The vorticity at which a superconducting ring nucleates in a non-uniform field

The linearized Ginzburg–Landau operator H = (−i∇ − A)² acts on the continuum ring 2/3 < r < 1, with ∂ψ/∂r = 0 at r = 2/3 and ∂ψ/∂r = 0 at r = 1. The field is B = 2 + 4r², in the hole too, so A_φ = r + r³. Which angular factor e^(imφ) has the lowest level E, and what is E?

Bounds, including those on the potential, are rounded outwards (lower ones down, upper ones up). Gaps come from the printed numbers.

The enclosed flux is Φ = r² + r⁴ quanta, and sector m has the potential (m − Φ)²/r². Since 52/81 ≤ Φ ≤ 2, any m < 0 or m > 2 has a higher potential everywhere than the nearer of those two, and can't be lowest. Put r = 2/3 + (1/3)x and call the radial function f(x). For f > 0 obeying the boundary conditions, a sector's lowest level lies within the range of Hf/f (Barta). When its numerator and denominator are expanded in x^j(1 − x)^(n − j), with n the larger degree, Hf/f is a weighted mean of the ratios of their coefficients. Numerical solutions suggest separating the sectors at 0.8.

The potential alone exceeds 0.9 for m = 0.

m = 1: Hf = [−(26244 + 26244x + 6561x²)f″ − (13122 + 6561x)f′ + (841 − 3944x + 2710x² + 4024x³ + 2119x⁴ + 664x⁵ + 130x⁶ + 16x⁷ + x⁸)f]/(2916 + 2916x + 729x²), with f′(1) = 0 and f′(0) = 0.
  f = 15 + x² − 2x³ + x⁴, f′ = 2x − 6x² + 4x³,
  Hf/f = (−39873 + 177036x + 93979x² − 194584x³ − 61752x⁴ + 4620x⁵ − 1269x⁶ + 690x⁷ + 936x⁸ + 420x⁹ + 99x¹⁰ + 14x¹¹ + x¹²)/(43740 + 43740x + 13851x² − 2916x³ − 2187x⁴ + 1458x⁵ + 729x⁶).
The ratios are −39873/43740 ≈ −0.912, −301440/568620 ≈ −0.530, −590243/3381831 ≈ −0.175, 1710126/12164094 ≈ 0.141, 11889852/29463264 ≈ 0.404, 30625524/50617386 ≈ 0.605, 46640529/63237105 ≈ 0.738, 46008324/57885516 ≈ 0.795, 29727162/38535669 ≈ 0.771, 12060576/18200214 ≈ 0.663, 2692197/5791176 ≈ 0.465, 196830/1115370 ≈ 0.176, −19683/98415 ≈ −0.200, all below 0.8.

m = 2: Hf = [−(26244 + 26244x + 6561x²)f″ − (13122 + 6561x)f′ + (12100 − 14960x − 2636x² + 2728x³ + 1957x⁴ + 664x⁵ + 130x⁶ + 16x⁷ + x⁸)f]/(2916 + 2916x + 729x²).
  f = 23 + 4x² − 4x³ + x⁴, f′ = 8x − 12x² + 4x³,
  Hf/f = (68348 − 29152x + 355188x² − 176716x³ + 1431x⁴ + 21768x⁵ − 2730x⁶ − 2076x⁷ − 156x⁸ + 208x⁹ + 70x¹⁰ + 12x¹¹ + x¹²)/(67068 + 67068x + 28431x² − 5832x⁴ + 729x⁶).
The ratios are 68348/67068 ≈ 1.02, 791024/871884 ≈ 0.91, 4545484/5192667 ≈ 0.88, 16808364/18728010 ≈ 0.90, 43416627/45538443 ≈ 0.95, 80805456/78615360 ≈ 1.03, 109620378/98764191 ≈ 1.11, 108423360/90945666 ≈ 1.19, 77345928/60904305 ≈ 1.27, 38771136/28920888 ≈ 1.34, 12964536/9242262 ≈ 1.40, 2598156/1784592 ≈ 1.46, 236196/157464 ≈ 1.50, all above 0.8.

So the ground state has m = 1. Polynomials fitted to flatten Hf/f about the numerical energies, checked exactly, for it and for m = 2, which lies about 0.921 higher:
degree | E ≥ | E ≤ | m = 2 level ≥ | ≤ | E's gap/splitting | seconds
3 | 0.07 | 0.65 | 0.7 | 2.1 | 0.63 | 0.01
4 | 0.2603 | 0.2681 | 1.12 | 1.26 | 0.0085 | 0.02
6 | 0.26370 | 0.26427 | 1.1821 | 1.1876 | 6.2e-4 | 0.02
8 | 0.2639749 | 0.2639848 | 1.18475 | 1.18486 | 1.1e-5 | 0.03
11 | 0.263979808 | 0.263979836 | 1.18480426 | 1.18480453 | 3.0e-8 | 0.04

The candidate sectors' lowest levels are about 2.241 (m = 0), 0.264 (m = 1) and 1.185 (m = 2). The commutator bound H ≥ B would claim 34/9, which is false here: it omits a boundary term.

The lowest sector as B is scaled:
factor | m | lower | upper
0.3 | 0 | 0.2023 | 0.2024
0.55 | 1 | 0.2449 | 0.2450
0.85 | 1 | 0.1569 | 0.1570
1 | 1 | 0.2639 | 0.2640
1.1 | 1 | 0.3909 | 0.3910
So E is lower at factor 0.85 than at 0.55, although the field is stronger.